Three electrons on a sphere

Three electrons move on a continuous sphere of radius R = 8 bohr. In units of R and ħ²/mR², and with angular momenta l, H = Σ½lᵢ² + ΣV over three pairs, with V = 8/r along the chord r. E is the lowest level of symmetry ²D°.

Bounds are rounded outwards (lower ones down, upper ones up); a tiny safety margin can shift even round values. Gaps come from the printed numbers.

Shells l = 0, 1, 2, 3, … have energies 0, 1, 3, 6, … This symmetry first occurs in the configuration p³, and has 1, 2, 3, 2, 2, 4, 3, … multiplets at kinetic energies 3, 4, 7, 8, 9, 12, 13, … So r ≤ 2 gives E ≥ 3 + 3 × 4 = 15.

In Legendre polynomials 1/r = ΣPₖ and r = 4/3 − (4/5)P₁ − (4/21)P₂ − (4/45)P₃ − … By exchange symmetry and angular momentum J, that state and the first of some other symmetries have these numbers of pairs.
pair | J | ⟨1/r⟩ = ⟨P₀⟩ + ⟨P₁⟩ + … | ⟨r⟩ | ²D° | ⁴S° | ²Dᵉ | ⁴D°
sp, antisymmetric | 1 | 1 − 1/3 = 2/3 | 8/5 | 0 | 0 | 3/2 | 1
sp, symmetric | 1 | 1 + 1/3 = 4/3 | 16/15 | 0 | 0 | 1/2 | 0
sd, antisymmetric | 2 | 1 + 0 − 1/5 = 4/5 | 48/35 | 0 | 0 | 0 | 1
p², antisymmetric | 1 | 1 + 0 − 1/5 = 4/5 | 48/35 | 3/2 | 3 | 0 | 0
p², symmetric | 2 | 1 + 0 + 1/25 = 26/25 | 232/175 | 3/2 | 0 | 1 | 0
pd, antisymmetric | 2 | 1 + 1/5 − 1/5 − 3/35 = 32/35 | 128/105 | 0 | 0 | 0 | 1
For ²D°, first order is 3 + 8 × (1.2000 + 1.5600), so E ≤ 25.081. Bazley's V ≥ Π(ΠV⁻¹Π)⁻¹Π, with Π projecting on this configuration, puts 1/⟨r⟩ for ⟨1/r⟩, giving 3 + 8 × (1.0938 + 1.1315) ≈ 20.802, but the untouched levels start at 4, so only that much is proved.

Projecting V + c on all products under a kinetic cut leaves the others above cut − 3c. For example 1/(V + 8.5) ≈ 0.0663 − 0.0207P₁ − 0.0112P₂ − 0.00692P₃ − … Against Rayleigh–Ritz there, relative to the Coulomb shift 16.4:
cut | multiplets | c | lower | upper | gap | time
7 | 3 | 0 | 7.000 | 20.168 | 80% | 20 ms
12 | 10 | 0 | 12.000 | 19.532 | 46% | 70 ms
19 | 25 | 0 | 19.000 | 19.410 | 2.5% | 0.11 s
28 | 53 | 2.8 | 19.4048 | 19.4069 | 0.013% | 0.51 s
45 | 113 | 8.5 | 19.40557 | 19.40618 | 0.0037% | 2.2 s
At the last cut c = 0 would give 19.40534. Altogether 19.40557 ≤ E ≤ 19.40618. In the trial state's main configurations, the projected (and trial) state has weight 0.507 (0.507) in spd, 0.398 (0.398) in p³, 0.052 (0.052) in pd², 0.024 (0.024) in sdf and 0.009 (0.009) in p²f, and its pairs average P₁ ≈ −0.344 (−0.344), P₂ ≈ −0.071 (−0.071) and P₃ ≈ 0.062 (0.062).

The same method encloses those other symmetries' lowest levels.
symmetry | first in | first order | lowest level | against E
⁴S° | p³ | 3 + 8 × (2.4000) ≈ 22.200 | [20.39483, 20.39583] | 0.98865 to 0.99026 above
²Dᵉ | sp² | 2 + 8 × (1.0000 + 0.6667 + 1.0400) ≈ 23.654 | [18.6316, 18.6334] | 0.77217 to 0.77458 below
⁴D° | spd | 4 + 8 × (0.6667 + 0.8000 + 0.9143) ≈ 23.048 | [21.3643, 21.3661] | 1.95812 to 1.96053 above